Heisenberg ladder of six spins with a mode that reaches one spin

With Pauli matrices X, Y, Z, and no cut-off on the quanta, whose energy is the unit,
H = h + a†a + gV(a + a†), g = 2,
h = 0.5(X₁ + X₂ + X₃ + X₄ + X₅ + X₆) + X₁X₂ + Y₁Y₂ + Z₁Z₂ + X₁X₄ + Y₁Y₄ + Z₁Z₄ + X₂X₃ + Y₂Y₃ + Z₂Z₃ + X₂X₅ + Y₂Y₅ + Z₂Z₅ + X₃X₆ + Y₃Y₆ + Z₃Z₆ + X₄X₅ + Y₄Y₅ + Z₄Z₅ + X₅X₆ + Y₅Y₆ + Z₅Z₆,
V = Z₅.
Enclose the lowest energy E.

Bounds are rounded outwards (lower ones down, upper ones up). Gaps come from the printed numbers.

h has the lowest level −12.518. With |A|² = A†A, dropping |a + gV|² leaves h − 4V² ≥ −16.518, where
V² = 1.
The bound ignores the commutators
C = [h, V] = −iY₅ − 2i(X₂Y₅ − Y₂X₅ + X₄Y₅ − Y₄X₅ − X₅Y₆ + Y₅X₆),
D = [V, C] = −2X₅ − 4(X₂X₅ + Y₂Y₅ + X₄X₅ + Y₄Y₅ + X₅X₆ + Y₅Y₆),
C†C = 25 + 4(X₂ + X₄ + X₆) + 8(X₂X₄ + Y₂Y₄ − Z₂Z₅ + X₂X₆ + Y₂Y₆ − Z₄Z₅ + X₄X₆ + Y₄Y₆ − Z₅Z₆).

Eigenstates have ⟨[H, Va]⟩ = ⟨(C − V)a − gV²⟩ = 0. Adding cg times this and its adjoint turns the square into |a + g(1 − c)V − gcC|², and leaves h − g²[(1 + c²)V² − c(1 − c)D + c²C†C]. Its lowest level, a lower bound on E for any c, is at least −15.617 at c = 0.02, −15.266 at 0.03, −14.783 at 0.05, −16.885 at 0.1 and −21.672 at 0.15 (near the best of eleven values tried, 10 ms in all). For c = 0.05 the operator is
h − 4.01V² + 0.19D − 0.01C†C = −4.26 + 0.5(X₁ + X₃) + 0.46(X₂ + X₄ + X₆) + 0.12X₅ + X₁X₂ + Y₁Y₂ + Z₁Z₂ + X₁X₄ + Y₁Y₄ + Z₁Z₄ + X₂X₃ + Y₂Y₃ + Z₂Z₃ + X₃X₆ + Y₃Y₆ + Z₃Z₆ − 0.08(X₂X₄ + Y₂Y₄ + X₂X₆ + Y₂Y₆ + X₄X₆ + Y₄Y₆) + 0.24(X₂X₅ + Y₂Y₅ + X₄X₅ + Y₄Y₅ + X₅X₆ + Y₅Y₆) + 1.08(Z₂Z₅ + Z₄Z₅ + Z₅Z₆).

The adiabatic bound works with the coordinate q = (a + a†)/2 instead. The zero-point energy of an oscillator of frequency κ gives a†a ≥ (1 − κ²)q² − (1 − κ)/2, and what is left can be minimized at each q. The lowest level of h + 4qV is concave in q, so it lies above its chords, and its slope is at most 4 in size. At q = 0, ±0.4, …, ±2.4 it is at least −12.518, −13.003, −14.093, −15.422, −16.855, −18.342, −19.86. With κ = 0.05 the worst piece is −10.907 − 3.7175q + 0.9975q² − 0.475, at q ≈ 1.863, so E ≥ −14.846. A finer and wider grid gives −14.842 at κ = 0.05, and a coherent state at q = 1.9 gives E ≤ −14.356.

Ritz gives −13.117 with 1 quantum, −13.463 with 2, −13.992 with 4, −14.359 with 8 and −14.3929969 with 16. From below, E ≥ x if every 64×64 pivot Fₙ = h + n − x − (n + 1)g²VFₙ₊₁⁻¹V is positive, where a completed square shows Fₙ ≥ n/2 for large n. With that and Ritz at 37 quanta, E is in [−14.3930003, −14.3930002] (0.2 s). Relative to the shift from h's level (≈ 1.88) the gaps are 113% (square), 21% (commutator) and 24% (adiabatic).

uncertified means | h | D | C†C
lowest level at c = 0 | −12.52 | 12.90 | 51.38
at c = 0.05 | −12.21 | 10.14 | 49.18
Ritz state, with ⟨a†a⟩ ≈ 3.3 | −10.94 | 5.22 | 48.54

As g varies, with the lower bounds on the left:
g | square | commutator (c) | adiabatic (κ) | E | coherent state
0.5 | −12.768 | −12.610 (0.1) | −12.578 (0.88) | [−12.561, −12.560] | −12.517
1 | −13.518 | −12.909 (0.1) | −12.782 (0.55) | [−12.715, −12.714] | −12.517
1.5 | −14.768 | −13.538 (0.1) | −13.431 (0.15) | [−13.146, −13.145] | −12.969
2 | −16.518 | −14.783 (0.05) | −14.842 (0.05) | [−14.394, −14.393] | −14.356
3 | −21.518 | −19.241 (0.03) | −19.545 (0.05) | [−19.056, −19.055] | −19.045
4 | −28.518 | −26.639 (0.02) | −26.425 (0) | [−25.928, −25.927] | −25.924